Temple's bound for H₄³⁺ as an uneven chain

Nuclei 1–4, each of charge 1, are fixed on the z axis at 0, 2, 4 and 8. An electron in ℝ³, at distances r₁, …, r₄ from them, has H = −½Δ − 1/r₁ − 1/r₂ − 1/r₃ − 1/r₄ in atomic units. We enclose its ground energy E from a trial function's mean ⟨H⟩ and variance σ².

Bounds are rounded outwards (lower ones down, upper ones up), and gaps come from the printed numbers. Each basis's ⟨H⟩ and Eckart's numerator are rounded up, and ρ and Eckart's denominator down.

The point group is C∞v, and no two sites are equivalent. The distances, which the sums use unrounded, are
site | to 1 | to 2 | to 3 | to 4 | others' charge/distance, summed | ⟨H⟩ in its 1s orbital
1 | 0 | 2 | 4 | 8 | 0.875 | −1.35
2 | 2 | 0 | 2 | 6 | 1.17 | −1.61
3 | 4 | 2 | 0 | 4 | 1.00 | −1.47
4 | 8 | 6 | 4 | 0 | 0.542 | −1.04

The ground state has no node, so the group leaves it unchanged, and all trial functions below are invariant too. If ρ is at most the next level of that symmetry, then ⟨(H−E)(H−ρ)⟩ ≥ 0, so E ≥ ⟨H⟩ − σ²/(ρ − ⟨H⟩) once ⟨H⟩ < ρ. Birman–Schwinger with N Sturmian shells on each of the 4 sites and a bounded tail certifies these floors under the first three such levels:
N | lowest | second | third | time
2 | −2.21 | −2.05 | −2.01 | 20 ms
4 | −1.82 | −1.52 | −1.32 | 20 ms
6 | −1.74 | −1.42 | −1.16 | 30 ms
8 | −1.72 | −1.39 | −1.11 | 40 ms
12 | −1.71 | −1.38 | −1.09 | 0.1 s
20 | −1.700 | −1.366 | −1.080 | 0.8 s
So take ρ = −1.37.

As a first trial function u, add up
4e^(−1.2r₁²);
3e^(−0.15r₂²) + 10e^(−1.2r₂²);
6e^(−1.2r₃²).
With T = −½Δ and V = T − H, normalized u has ⟨T⟩ = 0.631, ⟨V⟩ = 2.269, ‖Tu‖² = 1.367, 2⟨Tu,Vu⟩ = 4.442 and ⟨V²⟩ = 6.355. So ⟨H⟩ is in [−1.638, −1.637] and σ² = ‖Hu‖² − ⟨H⟩² ≈ 1.367 − 4.442 + 6.355 − 2.682, from unrounded integrals, is at most 0.598, which gives E ≥ −1.638 − 0.598/0.267 ≥ −3.88.

Now give each site Gaussians with exponents 0.03×2.5ʲ, j = 0–31 for s, 1–10 for p, 1–6 for d and 2–4 for f, and keep their combinations of that symmetry; the interval integrals take 4.4 s. Temple uses the Ritz vector, and Lehmann's bound is Temple's maximized over the basis, which grows in j or in angular momentum, whichever gives the smaller σ². The split is the percentage of σ² within 0.1 of a site, from 0.1 to 1, and beyond 1 (uncertified).
basis | size | ⟨H⟩ | σ² ≤ | split | Temple | Lehmann | its gap/(−E)
s, j≤3 | 16 | −1.644 | 0.425 | 36/54/10 | −3.20 | −3.03 | 82%
s, j≤6 | 28 | −1.693 | 0.253 | 82/16/2 | −2.48 | −2.36 | 39%
s, j≤10 | 44 | −1.695 | 0.0585 | 79/14/7 | −1.88 | −1.87 | 10%
s, j≤15 | 64 | −1.6951 | 0.0170 | 29/45/26 | −1.748 | −1.745 | 2.9%
sp, j≤15 | 104 | −1.6985 | 0.00760 | 66/22/12 | −1.722 | −1.720 | 1.3%
sp, j≤20 | 124 | −1.69852 | 0.00318 | 18/52/30 | −1.7082 | −1.7067 | 0.48%
spd, j≤20 | 148 | −1.69893 | 0.000533 | 93/5/2 | −1.7006 | −1.7005 | 0.092%
spd, j≤25 | 168 | −1.698936 | 9.80×10⁻⁵ | 61/26/13 | −1.69924 | −1.69918 | 0.014%
spd, j≤31 | 192 | −1.6989367 | 5.09×10⁻⁵ | 24/50/26 | −1.699092 | −1.699035 | 0.0058%
spdf, j≤31 | 204 | −1.6989377 | 3.21×10⁻⁵ | 30/43/27 | −1.699036 | −1.698995 | 0.0034%
In the last row Temple's bound is 3.21×10⁻⁵/0.329 ≈ 9.8×10⁻⁵ under ⟨H⟩, and beats the Sturmian floor −1.700.

Raising the top exponent from 2.7×10⁶ to 2.7×10⁸ divides σ² by 5.4 and lifts Temple's bound by 0.0014, while the unrounded ⟨H⟩ moves by less than 10⁻⁹. A missing cusp costs variance in proportion to (charge × ψ)² at the site. The best ψ has |ψ| = 0.22 at {1}, |ψ| = 0.55 at {2}, |ψ| = 0.32 at {3} and |ψ| = 0.0050 at {4}, which, counting every site, predicts shares of 11%, 67%, 22% and <1% (rounded to total 100%); within 0.1 of the sites, the row spd, j≤20 has 11%, 66%, 23% and <1%.

Leaving out some of the 204 functions moves the two unrounded bounds as follows:
left out | ⟨H⟩ rises by | Lehmann falls by
j>10 | 6.0×10⁻⁶ | 0.13
exponents up to 0.075 | 4.2×10⁻⁶ | 1.7×10⁻⁵
p | 0.00044 | 0.0077
d | 0.00035 | 0.0054
f | 9.4×10⁻⁷ | 4.0×10⁻⁵
those on {1} | 0.0054 | 0.0031
those on {2} | 0.035 | 0.21
those on {3} | 0.012 | 0.0071
those on {4} | 7.8×10⁻⁶ | 2.7×10⁻⁵

The second level's floor from N = 2, −2.05, is under E itself and can't serve as ρ. With ρ = −1.52 from N = 4, Temple's last gap would be 0.00018 in place of 9.8×10⁻⁵. Lehmann's method with two levels under ρ = −1.08 gives E ≥ −1.698968. Its floor for the second level of this symmetry, with the second Ritz value, puts that level in [−1.364327, −1.364285], which is [0.334610, 0.334683] above E. By Eckart's inequality, at most (⟨H⟩ − E)/(ρ − E) ≤ 3.1×10⁻⁵/0.328 ≤ 9.5×10⁻⁵ of the last Ritz vector's squared norm lies outside the true state. Altogether −1.698968 ≤ E ≤ −1.6989377.